Choosing moments to bound the energy of an acyclic C₁₄H₁₆ hydrocarbon in the Pariser–Parr–Pople model

The molecule is C₁₄H₁₆, with the SMILES C=CC(=C)C=CC(C=C)=CC(=C)C=C. Its 14 carbons, numbered in that order, have one π orbital each, and the 13 bonds are 1–2–3–4, 5–6–7–8–9, 10–11–12, 13–14, 3–5, 7–10 and 11–13. The Hamiltonian is H = −Σ tᵢⱼhᵢⱼ + U Σ nᵢ↑nᵢ↓ + Σ Vᵢⱼ(nᵢ − 1)(nⱼ − 1), where hᵢⱼ = Σσ (c†ᵢσ cⱼσ + h.c.) hops along a bond. The hopping tᵢⱼ is 2.2 eV on 2–3, 3–5, 6–7, 7–8, 10–11 and 11–13, and 2.6 eV on the other bonds, with U = 11.26 eV. The geometry is idealized as flat, with bonds of 1.4 Å and 120° angles; 1–2–3–5, 2–3–5–6, 3–5–6–7, 5–6–7–8, 10–7–8–9, 6–7–10–11, 7–10–11–13 and 10–11–13–14 are trans. The last sum has each pair of atoms once. At r Å apart, Vᵢⱼ is Ohno's form U/√(1 + (Ur/14.4)²) rounded to 0.01 eV, which at the shortest distances gives 7.59 eV at 1.40 Å, 5.25 eV at 2.425 Å and 4.68 eV at 2.80 Å.

E₀ is the lowest energy of this finite lattice model with 14 π electrons. Which of 10 families of constraints raise a lower bound on it most cheaply?

Bounds are rounded outwards (lower ones down, upper ones up). Unless stated otherwise, gaps and percentages come from the printed numbers.

The Hückel levels are ±5.0907, ±4.5190, ±3.8592, ±2.6000, ±2.1441, ±1.6877 and ±0.9616 eV, so 14 free electrons close a shell below a gap of 1.9232 eV, at a total of −41.72 eV. With the interaction, the best determinant found, which breaks spin symmetry with |n↑ − n↓| up to 0.10, gives E₀ ≤ −27.769 eV, and a matrix-product state of bond dimension 200 gives E₀ ≤ −29.985 eV. Their difference, 2.216 eV, serves as the correlation energy.

A ground state makes the matrix ⟨A†B⟩ positive semidefinite for A, B in any list of operators, and has ⟨A†(Σnᵢ − 14)⟩ = 0, so the least ⟨H⟩ under these conditions is a lower bound. The first list has 1, cᵢσ, nᵢ, nᵢ↑nᵢ↓, cᵢ↑cᵢ↓, the spins Sᵢ and their adjoints. Averaging over spin rotations and particle–hole conjugation leaves 427 unknown moments, and the bound is −41.725 eV, which up to rounding is no better than dropping the interaction. No state has the optimal moments found. They make atom 2 empty, single and double with probabilities p₀ = 0.000, p₁ = 1.000 and p₂ = 0.000, for which Cauchy–Schwarz limits √(⟨h₁₂⟩² + ⟨h₂₃⟩²) to √(8p₁)(√p₀ + √p₂) = 0.00, yet they have √(1.861² + 0.721²) = 2.00.

At atom 3 the equations of motion are
  [c₃↑, H] = −2.2c₂↑ − 2.6c₄↑ − 2.2c₅↑ + 11.26n₃↓c₃↑ + φc₃↑,
  [n₃↓c₃↑, H] = 11.26n₃↓c₃↑ + φn₃↓c₃↑ − 2.2(n₃↓c₂↑ − S⁻₃c₂↓ + c†₂↓c₃↑c₃↓) − 2.6(n₃↓c₄↑ − S⁻₃c₄↓ + c†₄↓c₃↑c₃↓) − 2.2(n₃↓c₅↑ − S⁻₃c₅↓ + c†₅↓c₃↑c₃↓),
where φ = 7.59(n₂ − 1) + 7.59(n₄ − 1) + 7.59(n₅ − 1) + 5.25(n₁ − 1) + … is the potential of the other atoms.
They suggest some of these 10 candidates, each taken together with adjoints, spin-rotated images and i ↔ j:
- Hubbard operators: nᵢ↓cᵢ↑ on the 14 atoms
- hops: Σσ c†ᵢσ cⱼσ on the 13 bonds
- triplet pairs: cᵢ↑cⱼ↑ on the 13 bonds
- spin-dressed electrons: Sᶻᵢcⱼ↑ + S⁻ᵢcⱼ↓ on the 13 bonds
- charge-dressed electrons: nᵢcⱼ↑ on the 13 bonds
- exchange operators: Sᵢ·Sⱼ on the 13 bonds
- distant charge dressings: nᵢcₖ↑ on the 15 pairs i, k two bonds apart
- distant pair dressings: c†ₖ↓cᵢ↑cᵢ↓ on the 15 pairs i, k two bonds apart
- three-site density matrices: ρ ⪰ 0 on the 15 connected triples
- stationarity conditions: ⟨[H, A†B]⟩ = 0, true of any eigenstate, for A and B of the form cᵢ↑ or nᵢ↓cᵢ↑

Each round tries every candidate left. The table gives the share of the remaining gap that it closes, and in brackets the moments that it adds. Of those that close at least 2% and a third of the round's largest share, the best per added moment is kept. A row ends when its family is kept. We stop after six rounds. Figures for sets whose bounds aren't printed use unrounded values.

candidate | round 1 | round 2 | round 3 | round 4 | round 5 | round 6
Hubbard operators | 62% (133)
hops | 56% (312) | 35% (312) | 25% (312)
triplet pairs | 0% (78) | 0% (78) | 0% (78) | 5% (63) | 0% (63) | 0% (63)
spin-dressed electrons | 0% (310) | 7% (453) | 24% (705) | 44% (690) | 51% (630)
charge-dressed electrons | 55% (310) | 53% (453)
exchange operators | 0% (234) | 0% (234) | 0% (234) | 4% (390) | 3% (315) | 0% (315)
distant charge dressings | 0% (382) | 39% (562) | 46% (853) | 37% (823) | 22% (823) | 14% (1093)
distant pair dressings | 0% (404) | 10% (584) | 4% (914) | 5% (914) | 5% (854) | 9% (1124)
three-site density matrices | 68% (553) | 40% (510) | 10% (435) | 56% (375)
stationarity conditions | 0% (182) | 0% (182) | 0% (182) | 0% (182) | 0% (182) | 0% (182)

round | added | moments | largest block | seconds for the kept set | E₀ ≥ | gap/correlation energy
1 | Hubbard operators | 560 | 28 | 0.2 | −34.499 | 204%
2 | charge-dressed electrons | 1013 | 54 | 1 | −32.126 | 97%
3 | hops | 1325 | 54 | 2.1 | −31.587 | 72%
4 | three-site density matrices | 1700 | 54 | 4.0 | −30.686 | 32%
5 | spin-dressed electrons | 2330 | 80 | 11 | −30.327 | 15%
6 | distant charge dressings | 3423 | 110 | 30 | −30.278 | 13%

The distant charge dressings work together with the Hubbard operators: they raise the bound by under 0.001 eV in round 1, but by 1.768 eV in round 2. Once the Hubbard operators are in, the gain from three-site density matrices falls from 7.971 eV to 1.814 eV. Leaving one family out of the final set multiplies its gap by 1.31 (Hubbard operators), 1.34 (charge-dressed electrons), 2.8 (hops), 2.1 (three-site density matrices), 1.87 (spin-dressed electrons) and 1.17 (distant charge dressings).

Here are some uncertified moments of the optima found, beside the trial state's. Spin correlations are left out where the energy needn't fix them yet.

moment | round 1 | round 2 | round 6 | trial state
⟨n₁↑n₁↓⟩ | 0.159 | 0.160 | 0.166 | 0.167
⟨n₂↑n₂↓⟩ | 0.197 | 0.185 | 0.181 | 0.182
⟨n₃↑n₃↓⟩ | 0.244 | 0.195 | 0.195 | 0.195
⟨n₄↑n₄↓⟩ | 0.141 | 0.134 | 0.158 | 0.165
⟨n₅↑n₅↓⟩ | 0.188 | 0.182 | 0.182 | 0.183
⟨h₁₂⟩ | 1.750 | 1.757 | 1.779 | 1.792
⟨h₂₃⟩ | 0.784 | 0.710 | 0.631 | 0.605
⟨h₃₄⟩ | 1.560 | 1.546 | 1.637 | 1.683
⟨h₃₅⟩ | 0.833 | 0.816 | 0.707 | 0.639
⟨h₅₆⟩ | 1.586 | 1.571 | 1.630 | 1.679
⟨S₁·S₂⟩ | – | – | −0.447 | −0.450
⟨S₂·S₃⟩ | – | – | −0.065 | −0.058
⟨S₃·S₄⟩ | – | – | −0.386 | −0.399
⟨S₃·S₅⟩ | – | – | −0.086 | −0.064

The mean occupations per one-electron orbital, each rounded on its own, are:

level | round 1 | round 2 | round 6 | trial state
−5.0907 | 1.997 | 1.986 | 1.972 | 1.971
−4.5190 | 1.996 | 1.982 | 1.966 | 1.963
−3.8592 | 1.993 | 1.978 | 1.959 | 1.949
−2.6000 | 1.968 | 1.958 | 1.942 | 1.942
−2.1441 | 1.941 | 1.931 | 1.928 | 1.927
−1.6877 | 1.904 | 1.877 | 1.905 | 1.908
−0.9616 | 1.752 | 1.734 | 1.831 | 1.863
0.9616 | 0.248 | 0.266 | 0.169 | 0.137
1.6877 | 0.096 | 0.123 | 0.094 | 0.092
2.1441 | 0.059 | 0.069 | 0.072 | 0.073
2.6000 | 0.032 | 0.042 | 0.058 | 0.058
3.8592 | 0.007 | 0.022 | 0.041 | 0.051
4.5190 | 0.004 | 0.018 | 0.034 | 0.037
5.0907 | 0.003 | 0.014 | 0.028 | 0.029

With the multipliers checked in interval arithmetic, the families kept give −30.278 ≤ E₀ ≤ −29.985 eV.